Density-matrix conditions for a nine-site piece of the triangular lattice in the Hubbard model

The sites, with one orbital each, lie on a triangular grid:

   1           2
 3   4   5   6   7
       8       9

The 12 nearest-neighbour bonds are 3–4–5–6–7, 1–3, 1–4, 2–6, 2–7, 4–8, 5–8, 6–9 and 7–9. The Hamiltonian is H = −t Σ hᵢⱼ + U Σ nᵢ↑nᵢ↓, where hᵢⱼ = Σσ (c†ᵢσ cⱼσ + h.c.) hops along a bond. Here t = 1 and U = 8, so energies are in units of t.

We bound E₀, the lowest energy of this finite lattice model with 11 electrons and any spin, by minimizing ⟨H⟩ under conditions that every two-electron density matrix obeys. The dual solutions are verified in interval arithmetic.

Bounds are rounded outwards (lower ones down, upper ones up). Gaps, gains and their percentages come from the printed numbers.

The one-electron levels are −2.856, −2.397, −1.030, 0, 0.514, 1, 1.328, 1.502 and 1.938, so 11 free electrons leave an open shell, with one in the orbital at 1. The best determinant found, with Sᶻ = 3/2, gives E₀ ≤ 10.551 and a Lanczos vector of spin 1/2 over 10,584 determinants gives E₀ ≤ 9.702, a correlation energy of 0.849.

Averaged over spin rotations and the four permutations of the sites that preserve H, the one- and two-electron density matrices have 840 distinct entries, which fix ⟨H⟩ and are tied by ⟨Σnᵢ⟩ = 11 and ⟨c†c(Σnᵢ − 11)⟩ = 0. Condition D asks for ⟨A†A⟩ ≥ 0 for every combination A of products cc, which gives blocks of 45 singlet and 36 triplet pairs. Alone, it lets all 55 electron pairs take the ground state of two electrons with the one-body terms divided by 10. That energy is at least −0.5286 for a singlet and −0.5253 for a triplet, so E₀ ≥ 55×(−0.5286) = −29.0730. This puts 7.73 electrons in one orbital.

Q does the same for c†c†, and G for c†c less a constant, with 81 charge and 81 spin operators. T1 and T2 ask for ⟨A†A + AA†⟩ ≥ 0 with A made of ccc or of c†cc, in which three-electron terms cancel; T2 has 729 spin-½ and 324 spin-3/2 operators. Symmetry splits the blocks further.

conditions | largest block | seconds | E₀ ≥ | gap/correlation energy
DQ | 30 | 0.5 | 7.555 | 253%
DG | 51 | 1.2 | 6.157 | 418%
DQG | 51 | 1.0 | 8.986 | 84%
DQG + T1 | 126 | 3.4 | 9.250 | 53%
DQG + T2 terms within a bond | 58 | 1.2 | 9.100 | 71%
DQG + T2 terms on any two sites | 139 | 1.9 | 9.257 | 52%
DQG + T1 + T2 | 385 | 34 | 9.542 | 19%
DQG at Sᶻ = ½, without the spin average | 101 | 12 | 9.036 | 78%

The optima found violate the missing conditions by these lowest eigenvalues, for A with a unit vector of coefficients over distinct products of spin orbitals.

optimum | Q (singlet, triplet) | G (charge, spin) | T1 (spin ½, 3/2) | T2 (spin ½, 3/2)
D | −4.4, −4.4 | −22, −35 | −4.5, −4.5 | −35, −35
DQ | imposed | −0.39, −0.50 | −0.13, −0.12 | −0.54, −0.53
DG | −0.20, −0.059 | imposed | −0.16, −0.041 | −0.26, −0.14
DQG | imposed | imposed | −0.070, −0.022 | −0.11, −0.065
DQG + T1 | imposed | imposed | imposed | −0.049, −0.059

A most violated T2 operator at the DQG optimum has 1%, 71% and 28% of its weight on one, two and three sites. Of the 0.556 that T1 and T2 gain together, T1 alone brings 47% and T2 within bonds 21%. Taking one block out of DQG lowers its unrounded bound by 2.662 for Q's singlets, 0.306 for G's spin block, 0.151 for D's singlets, 0.063 for Q's triplets and 0.030 for G's charge block, and by under 0.001 for D's triplets. Some of the uncertified optimal moments compare with the symmetry-averaged trial state's as follows.

moment | DQ | DQG | all five | trial state
⟨n₁⟩ | 1.182 | 1.203 | 1.209 | 1.201
⟨n₂⟩ | 1.285 | 1.233 | 1.231 | 1.240
⟨n₄⟩ | 1.181 | 1.242 | 1.239 | 1.234
⟨n₅⟩ | 1.214 | 1.227 | 1.217 | 1.201
⟨n₆⟩ | 1.222 | 1.235 | 1.230 | 1.236
⟨n₁↑n₁↓⟩ | 0.185 | 0.208 | 0.215 | 0.206
⟨n₂↑n₂↓⟩ | 0.287 | 0.238 | 0.238 | 0.248
⟨n₄↑n₄↓⟩ | 0.193 | 0.264 | 0.278 | 0.280
⟨n₅↑n₅↓⟩ | 0.220 | 0.239 | 0.234 | 0.219
⟨n₆↑n₆↓⟩ | 0.230 | 0.253 | 0.258 | 0.267
⟨h₁₃⟩ | 0.683 | 0.622 | 0.474 | 0.402
⟨h₁₄⟩ | 0.712 | 0.648 | 0.696 | 0.724
⟨h₂₆⟩ | 0.644 | 0.621 | 0.602 | 0.582
⟨h₂₇⟩ | 0.953 | 0.730 | 0.680 | 0.699
⟨h₄₅⟩ | 0.532 | 0.573 | 0.616 | 0.595
⟨S₁·S₃⟩ | −0.208 | −0.055 | 0.081 | 0.145
⟨S₁·S₄⟩ | −0.204 | −0.076 | −0.102 | −0.110
⟨S₂·S₆⟩ | −0.143 | −0.105 | −0.091 | −0.083
⟨S₂·S₇⟩ | −0.338 | −0.156 | −0.115 | −0.122
natural occupation 5 | 1.760 | 1.427 | 1.389 | 1.393
natural occupation 6 | 0.841 | 0.892 | 0.972 | 1.000
natural occupation 7 | 0.454 | 0.653 | 0.647 | 0.625

As the electron number N varies, the first three rungs give these lower bounds.

N | best determinant | trial spin | E₀ ≤ | DQ | DG | DQG | last gap/correlation energy
7 | −5.664 | 1/2 | −7.673 | −10.501 | −8.533 | −8.342 | 33%
8 | −4.098 | 0 | −5.721 | −9.206 | −6.972 | −6.831 | 68%
9 | −2.235 | 1/2 | −3.056 | −6.199 | −3.974 | −3.787 | 89%
10 | 4.130 | 0 | 3.159 | −0.041 | 0.556 | 1.883 | 131%
11 | 10.551 | 1/2 | 9.702 | 7.555 | 6.157 | 8.986 | 84%
12 | 17.660 | 1 | 17.254 | 15.996 | 12.735 | 16.871 | 94%
13 | 25.656 | 3/2 | 25.421 | 24.846 | 20.266 | 25.293 | 54%